Barta's rule for the spin-1/2 XXZ model on a graph of six sites and ten bonds

The bonds ⟨ij⟩ are 1–2, 1–3, 2–3, 2–4, 2–5, 3–4, 3–5, 4–5, 4–6, 5–6. H = Σ J [SᵢˣSⱼˣ + SᵢʸSⱼʸ + Δ SᵢᶻSⱼᶻ], in the sector whose total Sᶻ is N below its maximum. Does Barta's rule, that E₀ ≥ min Hψ/ψ for positive ψ, apply to the lowest level E₀ of the sector named? Enclose that level.
  (a) N = 2; J = 4 on 2–4, 2–5, 3–4, 3–5 and 8 elsewhere; Δ = 1/2; even under the site swap (1 6)(2 4)(3 5) and even under the site swap (1 6)(2 5)(3 4)
  (b) N = 2; J = 4; Δ = −1/2; even under the site swap (1 6)(2 4)(3 5) and even under the site swap (1 6)(2 5)(3 4)
  (c) N = 2; J = 4; Δ = 1/2; even under the site swap (1 6)(2 4)(3 5) and even under the site swap (1 6)(2 5)(3 4)

Bounds are rounded outwards (lower ones down, upper ones up). Percentages come from the rounded numbers as printed.

(a) The amplitudes (with their weights) are ψ₁ on ↓↓↑↑↑↑ (4), ψ₂ on ↓↑↑↓↑↑ (4), ψ₃ on ↓↑↑↑↑↓ (1), ψ₄ on ↑↓↓↑↑↑ (2), ψ₅ on ↑↓↑↓↑↑ (2), ψ₆ on ↑↓↑↑↓↑ (2). The weight w counts the configurations that share an amplitude, up to a sign. H is symmetric for the squared norm Σ wψ², and ⟨H⟩ = Σ wψ(Hψ)/Σ wψ². Now
  (Hψ)₁ = 6ψ₁ + 4ψ₂ + 4ψ₄
  (Hψ)₂ = 4ψ₁ + 2ψ₂ + 4ψ₃ + 4ψ₅ + 4ψ₆
  (Hψ)₃ = 16ψ₂
  (Hψ)₄ = 8ψ₁ + 4ψ₅ + 4ψ₆
  (Hψ)₅ = 8ψ₂ + 4ψ₄ − 2ψ₅ + 8ψ₆
  (Hψ)₆ = 8ψ₂ + 4ψ₄ + 8ψ₅ − 2ψ₆
The rule needs every off-diagonal element of H to be negative or zero. Around ψ₅ → ψ₂ → ψ₆ → ψ₅ the elements are 8, 4, 8. An odd number are positive, and changing the signs of amplitudes keeps the elements' product. So they cannot all be made negative, and the rule does not apply.

For an upper bound, ψ = (3, −7, 10, −6, 5, 5) has Hψ = (−34, 78, −112, 64, −50, −50) and ⟨H⟩ = (−408 − 2184 − 1120 − 768 − 500 − 500)/(36 + 196 + 100 + 72 + 50 + 50) = −685/63 ≤ −10.8730. Yet (1, 2, 2, 1, 2, 2) goes to (18, 32, 32, 24, 32, 32), from which the rule would give the false E₀ ≥ 16.

Making every off-diagonal element negative can only lower E₀, as replacing ψ by |ψ| shows, and then the rule holds. That matrix maps (3, 6, 6, 6, 10, 10) to (−30, −104, −96, −104, −172, −172), so E₀ ≥ −52/3 ≥ −17.3334. Completing squares keeps the signs:
  ⟨ψ|H + 11|ψ⟩ = (1/11)(16ψ₂ + 11ψ₃)² + (4/17)(17ψ₁ + 4ψ₂ + 4ψ₄)² + (2/9)(8ψ₂ + 4ψ₄ + 9ψ₅ + 8ψ₆)² + (2/153)(8ψ₂ + 4ψ₄ + 17ψ₆)² + (6/697)(−32ψ₂ + 41ψ₄)² + (8348/7667)ψ₂² ≥ 0,
so E₀ ≥ −11.

Hence −11 ≤ E₀ ≤ −10.8730, a gap of 1.4% of the trial energy's depth below the best unsymmetrized configuration (at −2). Numerically (uncertified) E₀ ≈ −10.8893, so the lower bound has 87% of the slack.

(b) Now
  (Hψ)₁ = ψ₁ + 4ψ₂ + 2ψ₄
  (Hψ)₂ = 4ψ₁ + 3ψ₂ + 2ψ₃ + 2ψ₅ + 2ψ₆
  (Hψ)₃ = 8ψ₂ − ψ₃
  (Hψ)₄ = 4ψ₁ + ψ₄ + 4ψ₅ + 4ψ₆
  (Hψ)₅ = 4ψ₂ + 4ψ₄ + ψ₅ + 4ψ₆
  (Hψ)₆ = 4ψ₂ + 4ψ₄ + 4ψ₅ + ψ₆
Around ψ₅ → ψ₂ → ψ₆ → ψ₅ the elements are 4, 2, 4, so again the rule does not apply.

For an upper bound, ψ = (5, −6, 8, −8, 5, 5) has Hψ = (−35, 38, −56, 52, −31, −31) and ⟨H⟩ = (−700 − 912 − 448 − 832 − 310 − 310)/(100 + 144 + 64 + 128 + 50 + 50) = −439/67 ≤ −6.5522. Yet (1, 2, 1, 2, 3, 3) goes to (13, 24, 15, 30, 31, 31), from which the rule would give the false E₀ ≥ 31/3.

With its off-diagonal elements made negative, H maps (3, 4, 4, 7, 7, 7) to (−27, −36, −36, −61, −65, −65), so E₀ ≥ −65/7 ≥ −9.2858. Better,
  ⟨ψ|H + 7|ψ⟩ = (2/3)(4ψ₂ + 3ψ₃)² + 2(4ψ₁ + 2ψ₂ + ψ₄)² + 4(ψ₂ + ψ₄ + 2ψ₅ + ψ₆)² + (4/3)(ψ₂ + ψ₄ + 3ψ₆)² + (1/9)(12ψ₂ − 7ψ₄)² + (29/9)ψ₄² ≥ 0,
so E₀ ≥ −7.

Hence −7 ≤ E₀ ≤ −6.5522, a gap of 8.1% of the trial energy's depth below the best unsymmetrized configuration (at −1). Numerically E₀ ≈ −6.5635, so the lower bound has 97% of the slack.

(c) Now
  (Hψ)₁ = 3ψ₁ + 4ψ₂ + 2ψ₄
  (Hψ)₂ = 4ψ₁ + ψ₂ + 2ψ₃ + 2ψ₅ + 2ψ₆
  (Hψ)₃ = 8ψ₂ + ψ₃
  (Hψ)₄ = 4ψ₁ − ψ₄ + 4ψ₅ + 4ψ₆
  (Hψ)₅ = 4ψ₂ + 4ψ₄ − ψ₅ + 4ψ₆
  (Hψ)₆ = 4ψ₂ + 4ψ₄ + 4ψ₅ − ψ₆
Around ψ₅ → ψ₂ → ψ₆ → ψ₅ the elements are 4, 2, 4, so again the rule does not apply.

For an upper bound, ψ = (−2, 3, −3, 5, −3, −3) has Hψ = (16, −23, 21, −37, 23, 23) and ⟨H⟩ = (−128 − 276 − 63 − 370 − 138 − 138)/(16 + 36 + 9 + 50 + 18 + 18) = −53/7 ≤ −7.5714. Yet (2, 2, 1, 3, 3, 3) goes to (20, 24, 17, 29, 29, 29), from which the rule would give the false E₀ ≥ 29/3.

With its off-diagonal elements made negative, H maps (2, 3, 2, 6, 6, 6) to (−18, −33, −22, −62, −66, −66), so E₀ ≥ −11. Better,
  ⟨ψ|H + 23/3|ψ⟩ = (2/39)(12ψ₂ + 13ψ₃)² + (1/6)(16ψ₁ + 6ψ₂ + 3ψ₄)² + (8/15)(3ψ₂ + 3ψ₄ + 5ψ₅ + 3ψ₆)² + (2/15)(3ψ₂ + 3ψ₄ + 8ψ₆)² + (1/210)(−54ψ₂ + 35ψ₄)² + (1906/1365)ψ₂² ≥ 0,
so E₀ ≥ −23/3.

Hence −7.6667 ≤ E₀ ≤ −7.5714, a gap of 1.5% of the trial energy's depth below the best unsymmetrized configuration (at −1). Numerically E₀ ≈ −7.5765, so the lower bound has 95% of the slack.